Lower bounds from smaller clusters, for charges (−1, +2, +2, −3) of masses (5, 1, 1, 1) in a plane

Four point charges move in a continuous plane, with H = Σ pᵢ²/2mᵢ + Σᵢ<ⱼ qᵢqⱼ/rᵢⱼ and ħ = 1. Particles 1 to 4 have charges −1, +2, +2, −3 and masses 5, 1, 1, 1. E is the bottom of the spectrum, at zero total momentum, with identical particles symmetric in space. Labels such as 12 name groups of particles. Bound E by splitting H.

Bounds are rounded outwards (lower ones down, upper ones up). Gaps, and percentages of them, come from the printed numbers.

If H is split into pieces, E is at least the sum of their ground energies. An attraction −g/r with kinetic energy νk²/2, where the momentum k is conjugate to the separation, has the ground energy −2g²/ν. An isolated pair has ν = 1/mᵢ + 1/mⱼ:
attracting pairs | g | ν | energy alone
12, 13 | 2 | 1.2 | −20/3
24, 34 | 6 | 2 | −36

Drop the repulsions (14, 23) and divide each particle's kinetic energy equally among its attractions. Rounded down, the pairs get ν₁₂ = ν₁₃ = 0.6; ν₂₄ = ν₃₄ = 1, so E ≥ −2[2 × 4/0.6 + 2 × 36/1] ≥ −170.67. Better, particle 1 gives 0.5 to 12 and 0.5 to 13; 2 gives 0.3 to 12 and 0.7 to 24; 3 gives 0.3 to 13 and 0.7 to 34; 4 gives 0.5 to 24 and 0.5 to 34. Then ν₁₂ = ν₁₃ = 0.4; ν₂₄ = ν₃₄ = 1.2, and E ≥ −2[2 × 4/0.4 + 2 × 36/1.2] = −160.00.

At zero total momentum p₁ can be eliminated, and any combination Σcₙpₙ with cⱼ − cᵢ = 1 (and c₁ = 0) is conjugate to the separation of i and j. A semidefinite program picks
k₁₂ = p₂ + 0.41p₃ + 0.56p₄, ν₁₂ = 0.604
k₁₃ = 0.41p₂ + p₃ + 0.56p₄, ν₁₃ = 0.604
k₂₄ = −0.51p₂ + 0.17p₃ + 0.49p₄, ν₂₄ = 1.687
k₃₄ = 0.17p₂ − 0.51p₃ + 0.49p₄, ν₃₄ = 1.687
To three decimals, Σνk² is 1.193p₂² + 1.193p₃² + 1.189p₄² + 0.406p₂·p₃ + 0.392p₂·p₄ + 0.392p₃·p₄, and twice the kinetic energy is 1.2p₂² + 1.2p₃² + 1.2p₄² + 0.4p₂·p₃ + 0.4p₂·p₄ + 0.4p₃·p₄. Unrounded, the latter minus the former is positive semidefinite. So E ≥ −2[2 × 4/0.604 + 2 × 36/1.687] ≥ −111.85.

A triple can also keep part of a repulsion. Each takes a positive part of the kinetic form, which fixes its three ν (rounded here, with their shares of the isolated values; the rest of each is spent in triples that lack that pair). Its energy is at least inf (hφ)/φ for its Hamiltonian h and any φ > 0 (Barta). Here log φ is a polynomial of 255 terms in compactified distances, and Bernstein expansions verify the infimum. With optimized shares:
124 (and likewise 134): potential −2/r₁₂ − 1.74/r₂₄ + 1.5/r₁₄, with ν₁₂ = 0.9179 (76%), ν₂₄ = 0.6509 (33%), ν₁₄ = 0.1700 (14%). Its pair 24 alone would have −9.303, and the triple is above −13.195, by a smaller φ of 71 terms.
234: potential −4.26/r₂₄ − 4.26/r₃₄ + 4/r₂₃, with ν₂₄ = 1.335 (67%), ν₃₄ = 1.335 (67%), ν₂₃ = 0.683 (34%). Its pair 24 alone would have −27.19, and the triple is above −32.635.
No attraction goes to 123. So E ≥ −2 × 13.195 − 32.635 ≥ −59.03.

From above, 200 correlated Gaussians give E ≤ −53.03, in ball arithmetic. Relative to that energy:
pieces | E ≥ | gap | seconds
pairs, equal shares | −170.67 | 222% | –
pairs, tuned shares | −160.00 | 202% | –
pairs, mixed momenta | −111.85 | 111% | 0.02
triples | −59.03 | 11% | 120
Thus −59.03 ≤ E ≤ −53.03, from the row for triples. Triples close 90% of the gap that pairs leave.

The rest is uncertified. The triples' own trial energies add up to −57.03, so up to about 33% of their gap comes from bounding them, and the rest from the splitting. With the repulsions dropped, the best triples would give about −107. In the Gaussian state the repulsion is 12.6 (14) and 20.4 (23), or 56% of the pairs' gap of 58.82. Each triple's mean in that state exceeds its bound. The last column is the loss, relative to |E|, of the best splitting without that triple and its copies.
triple | mean | excess, over all copies | loss without it
124 (×2) | −11.078 | 4.234 | 36%
234 | −30.877 | 1.758 | 41%

The relaxations' optimal ⟨1/r⟩, beside the Gaussian state's:
pairs | coupling | pairs' optimum | triples' optimum | Gaussians
12, 13 | −2 | 13.2 | 7.1 | 5.46
14 | +3 | dropped | 4.2 | 4.21
23 | +4 | dropped | 4.4 | 5.11
24, 34 | −6 | 14.2 | 9.6 | 9.77